Bound states of a network with five attractive vertices and three leads

The wires are AB, AD, AE, BC, BF, CF, DE, EG, EH, FH, GH of length 1. Half-infinite leads start at C, D and H. A continuous ψ has the energy ∫ψ′² + Σαψ(vertex)², with α = −2 at H; α = −1 at B, D, F and G; α = 0 at C; α = 1 at A and E. Count the levels λ = −κ² below the continuum, and bound them.

Bounds on λ and κ are rounded outwards (lower ones down, upper ones up), and for the supersolution κ coth κℓ is rounded down and κ/sinh κℓ up. Percentages and factors come from the printed bounds, and are rounded up.

For given vertex values, named after the vertices, the least energy is approached with ψ linear on the wires and nearly constant on the leads:

4A² + 2B² + 2C² + D² + 5E² + 2F² + G² + H² − 2AB − 2AD − 2AE − 2BC − 2BF − 2CF − 2DE − 2EG − 2EH − 2FH − 2GH
= 2(C − B/2 − F/2)² + (3/2)(B − 2A/3 − F)² + (D − A − E)² + (7/3)(A − 6E/7 − 3F/7)² − (3/7)(F + 2E + 7H/3)² + 4(E − G/4 + H/4)² + (3/4)(G − H)² + (7/3)H².

With one negative square, there is exactly one negative level.

Cutting every wire at its midpoint lowers all levels, and forcing ψ = 0 at a vertex's neighbours raises the lowest. Either way, each attractive vertex is left at the centre of a star, whose κ solves one equation.

vertex | cut star | pinned star
B, F | κ[3 tanh(κ/2)] = 1, κ ≤ 0.84 | unbound: Σ1/ℓ = 3 ≥ 1
D | κ[1 + 2 tanh(κ/2)] = 1, κ ≤ 0.624 | unbound: Σ1/ℓ = 2 ≥ 1
G | κ[2 tanh(κ/2)] = 1, κ ≤ 1.044 | unbound: Σ1/ℓ = 2 ≥ 1
H | κ[1 + 3 tanh(κ/2)] = 2, κ ≤ 0.889 | unbound: Σ1/ℓ = 3 ≥ 2

So λ₁ ≥ −1.09. No pinned star binds, though the network does.

For given vertex values, the least energy plus κ²∫ψ² is a quadratic form. Its matrix Q has the diagonal α + κ×(leads) + Σκ coth κℓ and the off-diagonals −κ/sinh κℓ. At κ = 0.67, (κ coth κℓ, κ/sinh κℓ) is (1.145, 0.929) for ℓ = 1. Rounded down and applied to (28, 54, 40, 35, 44, 73, 102, 97), Q gives

A: 4.435×28 − 0.929×(54 + 35 + 44) = 0.623
B: 2.435×54 − 0.929×(28 + 40 + 73) = 0.501
C: 2.960×40 − 0.929×(54 + 73) = 0.417
D: 1.960×35 − 0.929×(28 + 44) = 1.712
E: 5.580×44 − 0.929×(28 + 35 + 102 + 97) = 2.122
F: 2.435×73 − 0.929×(54 + 40 + 97) = 0.316
G: 1.290×102 − 0.929×(44 + 97) = 0.591
H: 2.105×97 − 0.929×(44 + 73 + 102) = 0.734

Such a positive vector with no negative row (a supersolution) makes Q positive semidefinite, so λ₁ ≥ −0.4489. In general Q has one negative pivot for each level below −κ². Take the pivots from A to H.

At κ = 0.664 they are 4.43, 2.23, 2.56, 1.73, 4.60, 1.35, 1.10, 0.00080, and at 0.663 the negative one is H's −0.0061, so −0.4409 ≤ λ₁ ≤ −0.4395.

Against that upper bound, κ² of the deepest cut star overstates the binding energy by at most a factor of 2.5, and the supersolution, with κ set just above the numerical ground state's, overstates it by at most 2.2%.

With R the inverse of the zero-energy form's matrix, changing one α by −1/Rᵥᵥ makes that form singular, and a level passes through zero.

vertex | α | Rᵥᵥ | the count becomes
A | 1 | 3/7 | 2 for α < −4/3
B | −1 | 46/21 | 2 for α < −67/46 ≈ −1.46
C | 0 | 43/21 | 2 for α < −21/43 ≈ −0.488
D | −1 | 37/21 | 2 for α < −58/37 ≈ −1.57
E | 1 | 1/3 | 2 for α < −2
F | −1 | 4/3 | 2 for α < −7/4
G | −1 | 37/21 | 2 for α < −58/37 ≈ −1.57
H | −2 | 3/7 | 2 for α < −13/3